An acceptor in a cubic valence band without spin–orbit coupling under uniaxial strain

The Luttinger parameters are γ₁ = 1, γ₂ = 0.3 and γ₃ = 0.1. With spin-1 matrices J, in effective atomic units, H = 1.1p² − 0.9Σ_a p_a²J_a² − 0.3Σ_(a<b) p_ap_b(J_aJ_b + J_bJ_a) + 0.25J_z² − 1/r. Enclose E, the lowest level with F_z = L_z + J_z ≡ 1 mod 4 and odd parity, in the 3D continuum.

Bounds, including intermediate ones, are rounded outwards (lower ones down, upper ones up); even an exact value may get a small safety margin. Gaps and percentages come from the printed numbers.

The bands' inverse masses are 0.4 and 2.2 along [001], and 0.8 and 1.4 along [111]. At p = 0 the states J_z = 1, 0, −1 have energies 0.25, 0 and 0.25, so the lowest edge is E₀ = 0. The kinetic energy is ½p·Gp for a 9×9 matrix G, whose symmetric choice has eigenvalues 0.1 (×3), 0.7 (×3), 1.9 (×2) and 2.8. The momenta commute, so 0.3iε_abc J_c can be added to G_ab for free, which makes them 0.4 (×6), 1.6 (×2) and 3.4.

The kinetic energy is at least 0.1995p², and the sector's lowest Coulomb level has n = 2, so E ≥ −1/(2·0.399·2²) ≥ −0.3133. From above, the trial function r e^(−λr) with nℓ, m, spin = 2p, 1, 0 has ⟨H⟩ = 0.38λ² − 0.5λ, and λ = 0.66 gives E ≤ −0.1644.

To prove E ≥ ε, show that H − ε has no negative eigenvalue. For a share t of the kinetic energy, write H − ε = [t(p² + λ²)/2 − 1/r] + W. The bracket is diagonal in the Sturmians, which are Coulomb functions with the common exponent λ and ⟨1/r⟩ = 1. Its entries are tλn − 1, with n = radial nodes + ℓ + 1, so only the first few are negative. W is a sum of squares ‖Xψ‖². Projecting each Xψ on a few Sturmians can only lower it, and leaves a finite matrix (Bazley–Fox).

Now every square is projected on n ≤ N + 1 and ℓ ≤ max ℓ + 1. The upper bound is Rayleigh–Ritz's on n ≤ N, with its own λ, and both are checked in interval arithmetic.
N | max ℓ | functions | λ | t | lower | upper | gap/binding | seconds, given λ
2 | 1 | 2 | 1.1 | 0.38 | −0.232 | −0.167 | 0.31 | 0.06
3 | 2 | 4 | 1 | 0.39 | −0.229 | −0.168 | 0.29 | 0.06
4 | 3 | 11 | 1.2 | 0.29 | −0.2128 | −0.2009 | 0.057 | 0.07
6 | 5 | 33 | 1.2 | 0.28 | −0.2088 | −0.2064 | 0.012 | 0.05
8 | 6 | 63 | 1.2 | 0.28 | −0.20822 | −0.20684 | 0.0066 | 0.05
11 | 7 | 152 | 1.5 | 0.18 | −0.20775 | −0.20753 | 0.0011 | 0.1
15 | 8 | 256 | 1 | 0.39 | −0.207709 | −0.20755 | 7.7e-4 | 0.2
21 | 9 | 580 | 1.2 | 0.28 | −0.207663 | −0.207642 | 1.0e-4 | 0.9
24 | 10 | 700 | 1 | 0.39 | −0.207661 | −0.207642 | 9.2e-5 | 1
The binding energy obeys 0.207642 ≤ −E ≤ 0.207661, and relative gaps use its lower end. The earlier lower bound falls short of the best upper one by 51% (G's least eigenvalue).

At N = 15 and ε = −0.207709, W = ½p·(G − 0.39)p + diag(0.262709, 0.012709, 0.262709).

Keeping only the lowest angular momenta, at N = 15 and the same λ, with t searched afresh:
max ℓ | its weight in ψ at N = 24 (uncertified) | lower | upper
1 | 0.8991 | −0.233 | −0.168
3 | 0.0907 | −0.2103 | −0.2018
5 | 0.0092 | −0.20798 | −0.20689

The best Ritz function's moments (uncertified), with the first trial's in brackets, are ⟨1/r⟩ ≈ 0.418 (0.330), ⟨r⟩ ≈ 3.06 (3.79), ⟨p²⟩ ≈ 0.799 (0.436), ⟨J_z⟩ ≈ 0.00298 (0) and ⟨J_z²⟩ ≈ 0.00630 (0).

Other levels, bounded the same way:
sector | level | lower | upper | level − E ≥ | ≤
F_z ≡ 1 mod 4, even | 1 | −0.41737 | −0.41692 | −0.20973 | −0.20925
F_z ≡ 0 mod 4, even | 1 | −0.66348 | −0.66321 | −0.45584 | −0.45554
F_z ≡ 0 mod 4, odd | 1 | −0.10294 | −0.10284 | 0.10470 | 0.10483

The sector's lowest level of H + gJ_z² is concave in g, and its slope is the mean ⟨J_z²⟩. So the chords between lower bounds at ±g and E ≤ −0.207642 enclose that mean.
g | lower at g | lower at −g | mean ≥ | ≤
0.07 | −0.207278 | −0.208190 | 0.0052 | 0.0079
0.007 | −0.207618 | −0.207706 | 0.0034 | 0.0092
0.0008 | −0.207656 | −0.207666 | −0.018 | 0.030